Lower bounds from smaller clusters, for K⁺ π⁺ π⁻ μ⁻

Four point charges move in continuous three-dimensional space, with H = Σ pᵢ²/2mᵢ + Σᵢ<ⱼ qᵢqⱼ/rᵢⱼ and ħ = 1. Particles 1 to 4 are K⁺, π⁺, π⁻, μ⁻, with charges +1, +1, −1, −1 and masses 4.672, 1.321, 1.321, 1 in muon masses, so that energies are in muonic hartree. Only Coulomb forces act, and nothing decays. E is the bottom of the spectrum, at zero total momentum. Labels such as 13 name groups of particles. Bound E by splitting H.

Bounds are rounded outwards (lower ones down, upper ones up), with each ν in the sums over pairs rounded down. Gaps, and percentages of them, come from the printed numbers.

If H is split into pieces, E is at least the sum of their ground energies. An attraction −g/r with kinetic energy νk²/2, where the momentum k is conjugate to the separation, has the ground energy −g²/(2ν). An isolated pair has ν = 1/mᵢ + 1/mⱼ:
attracting pairs | g | ν | energy alone
13 | 1 | 1/4.672 + 1/1.321 | −0.5149
14 | 1 | 1/4.672 + 1 | −0.4118
23 | 1 | 1/1.321 + 1/1.321 | −0.3303
24 | 1 | 1/1.321 + 1 | −0.2846

Drop the repulsions (12, 34) and divide each particle's kinetic energy equally among its attractions. Rounded down, the pairs get ν₁₃ = 0.4855; ν₁₄ = 0.6070; ν₂₃ = 0.7570; ν₂₄ = 0.8785, so E ≥ −½[1/0.4855 + 1/0.6070 + 1/0.7570 + 1/0.8785] ≥ −3.0833. Better, particle 1 gives 0.59 to 13 and 0.41 to 14; 2 gives 0.64 to 23 and 0.36 to 24; 3 gives 0.74 to 13 and 0.26 to 23; 4 gives 0.59 to 14 and 0.41 to 24. Then ν₁₃ = 0.6864; ν₁₄ = 0.6777; ν₂₃ = 0.6813; ν₂₄ = 0.6825, and E ≥ −½[1/0.6864 + 1/0.6777 + 1/0.6813 + 1/0.6825] ≥ −2.9328.

At zero total momentum p₁ can be eliminated, and any combination Σcₙpₙ with cⱼ − cᵢ = 1 (and c₁ = 0) is conjugate to the separation of i and j. A semidefinite program picks
k₁₃ = 0.417p₂ + p₃ + 0.216p₄, ν₁₃ = 0.799
k₁₄ = 0.345p₂ + 0.164p₃ + p₄, ν₁₄ = 0.917
k₂₃ = −0.637p₂ + 0.363p₃ − 0.148p₄, ν₂₃ = 1.014
k₂₄ = −0.534p₂ − 0.109p₃ + 0.466p₄, ν₂₄ = 1.087
To three decimals, Σνk² is 0.969p₂² + 0.97p₃² + 1.213p₄² + 0.428p₂·p₃ + 0.427p₂·p₄ + 0.427p₃·p₄, and twice the kinetic energy is 0.971p₂² + 0.971p₃² + 1.214p₄² + 0.428p₂·p₃ + 0.428p₂·p₄ + 0.428p₃·p₄. Unrounded, the latter minus the former is positive semidefinite. So E ≥ −½[1/0.799 + 1/0.917 + 1/1.014 + 1/1.087] ≥ −2.1242.

A triple can also keep part of a repulsion. Each takes a positive part of the kinetic form, which fixes its three ν (rounded here, with their shares of the isolated values; the rest of each is spent in triples that lack that pair). Its energy is at least inf (hφ)/φ for its Hamiltonian h and any φ > 0 (Barta). Here log φ is a polynomial of 255 terms in compactified distances, and Bernstein expansions verify the infimum. With optimized shares:
134: potential −0.55/r₁₃ − 0.62/r₁₄ + 0.63/r₃₄, with ν₁₃ = 0.4880 (50%), ν₁₄ = 0.6070 (50%), ν₃₄ = 0.3650 (21%). Its pair 14 alone would have −0.3166, and the triple is above −0.32003.
234: potential −0.33/r₂₃ − 0.44/r₂₄ + 0.37/r₃₄, with ν₂₃ = 0.5011 (33%), ν₂₄ = 0.6923 (39%), ν₃₄ = 0.0477 (2.7%). Its pair 24 alone would have −0.1398, and the triple is above −0.14577.
123: potential −0.45/r₁₃ − 0.67/r₂₃ + 0.59/r₁₂, with ν₁₃ = 0.4693 (48%), ν₂₃ = 0.8878 (59%), ν₁₂ = 0.1205 (12%). Its pair 23 alone would have −0.2528, and the triple is above −0.25432.
124: potential −0.38/r₁₄ − 0.56/r₂₄ + 0.41/r₁₂, with ν₁₄ = 0.5517 (45%), ν₂₄ = 0.8972 (51%), ν₁₂ = 0.0768 (7.9%). Its pair 24 alone would have −0.1748, and the triple is above −0.19201.
So E ≥ −0.32003 − 0.14577 − 0.25432 − 0.19201 ≥ −0.9122.

Alternatively, keep all six forces. At each distance R of its nuclei, a hydrogen molecule's electrons lie above the clamped curve W(R), which includes 1/R and is bounded below separately. Let −ε(s) be the resulting lower bound on the nuclear motion sk²/2 + W, so that ε(0) = 1.1746. Let 3 and 4 play the molecule's electrons, with an inverse mass of at least a = 0.757, and keep only the relative motion of 1 and 2, whose inverse masses, rounded down, add up to ν = 0.971. Scaling gives s = ν/a ≥ 1.2, and E ≥ −ε/a = −1.0118/0.757 ≥ −1.3366. Better, give a share θ of the whole potential to this molecule, with a = 0.757, and the rest to a second, of opposite charges, in which 1 and 2 play the electrons, with inverse mass b = 0.214. What is left lets the nuclei vibrate with s = (0.971 − 2b)/a ≥ 0.71 and (1.757 − 2a)/b ≥ 1.1. So E ≥ −1.0118θ²/a − 1.0118(1 − θ)²/b, whose maximum, near θ = 0.780, is at least −1.0421. The value ε = 1.0118 isn't set by the well, but is all that is proved about W beyond R = 170.

From above, 200 correlated Gaussians give E ≤ −0.8083, in ball arithmetic. Relative to that energy:
pieces | E ≥ | gap | seconds
pairs, equal shares | −3.0833 | 281% | –
pairs, tuned shares | −2.9328 | 263% | –
pairs, mixed momenta | −2.1242 | 163% | 0.08
triples | −0.9122 | 13% | 120
one hydrogen molecule | −1.3366 | 65% | –
two hydrogen molecules | −1.0421 | 29% | –
Thus −0.9122 ≤ E ≤ −0.8083, from the row for triples. Triples close 92% of the gap that pairs leave.

The rest is uncertified. The triples' own trial energies add up to −0.9059, so up to about 6.1% of their gap comes from bounding them, and the rest from the splitting. With the repulsions dropped, the best triples would give about −2.05. In the Gaussian state the repulsion is 0.310 (12) and 0.308 (34), or 47% of the pairs' gap of 1.3159. Each triple's mean in that state exceeds its bound. The last column is the loss, relative to |E|, of the best splitting without that triple and its copies.
triple | mean | excess, over all copies | loss without it
134 | −0.28986 | 0.03017 | 23%
234 | −0.12051 | 0.02526 | 14%
123 | −0.22991 | 0.02441 | 26%
124 | −0.16811 | 0.02390 | 18%

The relaxations' optimal ⟨1/r⟩, beside the Gaussian state's:
pairs | coupling | pairs' optimum | triples' optimum | Gaussians
12 | +1 | dropped | 0.33 | 0.310
13 | −1 | 1.25 | 0.80 | 0.899
14 | −1 | 1.09 | 0.61 | 0.433
23 | −1 | 0.986 | 0.52 | 0.379
24 | −1 | 0.920 | 0.51 | 0.523
34 | +1 | dropped | 0.29 | 0.308